The best order of 4 unequal line charges in a linear harmonic trap

4 classical particles move on the x axis: 2 of kind A (charge q = 1, trap energy x²), 1 of kind B (charge q = 3, trap energy x²) and 1 of kind C (charge q = 4, trap energy 0.5x²). A pair at distance r adds −qq′ ln r. Find the order in the ground state, and enclose its energy E₀.

Bounds, including the cost of other orders, are rounded outwards (lower ones down, upper ones up), and the closest rival's energy down and its slack up. Percentages come from the printed bounds.

Clusters first. Write each trap energy as kx²/2. The k total 7, so Lagrange's identity bounds the trap energy below by Σ_pairs kk′r²/14, and each pair can be minimized alone.
pair | number | energy | best r | minimum
AA | 1 | (2/7)r² − ln r | 1.323 | 0.2202
AB | 2 | (2/7)r² − 3 ln r | 2.291 | −0.9873
AC | 2 | (1/7)r² − 4 ln r | 3.742 | −3.2781
BC | 1 | (1/7)r² − 12 ln r | 6.481 | −16.4260
So E₀ ≥ −24.74. The sum of a triple's three such pair energies has the minimum (certified as below) AAB −1.408 (×1), AAC −6.133 (×1), BAC −20.669 (×2). Each pair lies in 2 triples, and dividing the total by 2 gives E₀ ≥ −24.44.

In a fixed order each pair energy is convex in x′ − x, so it lies above its tangent at trial positions, a constant force qq′/r. The particles then decouple. With G the net force on one from the others, minimizing kx²/2 − Gx gives E ≥ E_trial − Σ (kx − G)²/(2k) for that whole order. Take BAAC at −2.3, −0.3, 0.5, 4. For each later particle, a row gives the distance, the pair energy and the force on that particle.
B₁ | 2, −2.079, 1.5 | 2.8, −3.089, 1.071 | 6.3, −22.087, 1.905
A₂ | 0.8, 0.223, 1.25 | 4.3, −5.834, 0.93
A₃ | 3.5, −5.011, 1.143
particle | G | kx | slack
B₁ | −4.476 | −4.6 | 0.0038
A₂ | −0.68 | −0.6 | 0.0016
A₃ | 1.178 | 1 | 0.0079
C₄ | 3.978 | 4 | 0.00024
The rows' pair energies sum to −27.255 − 5.611 − 5.011, and the trap adds 13.630. The minimum for BAAC is therefore in [−24.261, −24.247].

trial for BAAC | lower | upper | gap/(Σ_pairs qq′)
equal spacing 2.1 from −2.65, matched to the equilibrium | −26.7 | −21.6 | 19%
equilibrium rounded to 0.1 | −24.261 | −24.247 | 0.052%
equilibrium rounded to 0.01 | −24.25409 | −24.25390 | 0.00070%
equilibrium rounded to 0.001 | −24.25398790 | −24.25398749 | 1.5×10⁻⁶%
Here Σ_pairs qq′ = 27. Measured from the final upper bound, the cluster bounds leave 1.8% and 0.69%.

The closest rival, ABAC, taken at −1.9, −0.8, 0.6, 4.2, has the unbalanced forces 0.017, −0.216, 0.232, −0.033, so it can't go below its energy less its slack, −20.452 − 0.026 = −20.478. Certifying all 6 orders (up to reflection) at their equilibria, in interval arithmetic, took under 0.01 s.
rank | order | spacings | E, at least
1 | BAAC | 1.96, 0.84, 3.46 | −24.25398773
2 | ABAC | 1.08, 1.47, 3.54 | −20.47
3 | AABC | 0.79, 1.29, 4.01 | −19.80
4 | ACAB | 1.04, 1.87, 2.05 | −13.59
5 | AACB | 0.76, 1.39, 2.68 | −11.35
6 | ABCA | 1.00, 2.68, 0.99 | −8.98
The first equilibrium's energy is at most −24.25398772. So −24.25398773 ≤ E₀ ≤ −24.25398772, and the ground state is BAAC. Any inequivalent order costs at least 3.7 more, about 14% of Σ_pairs qq′.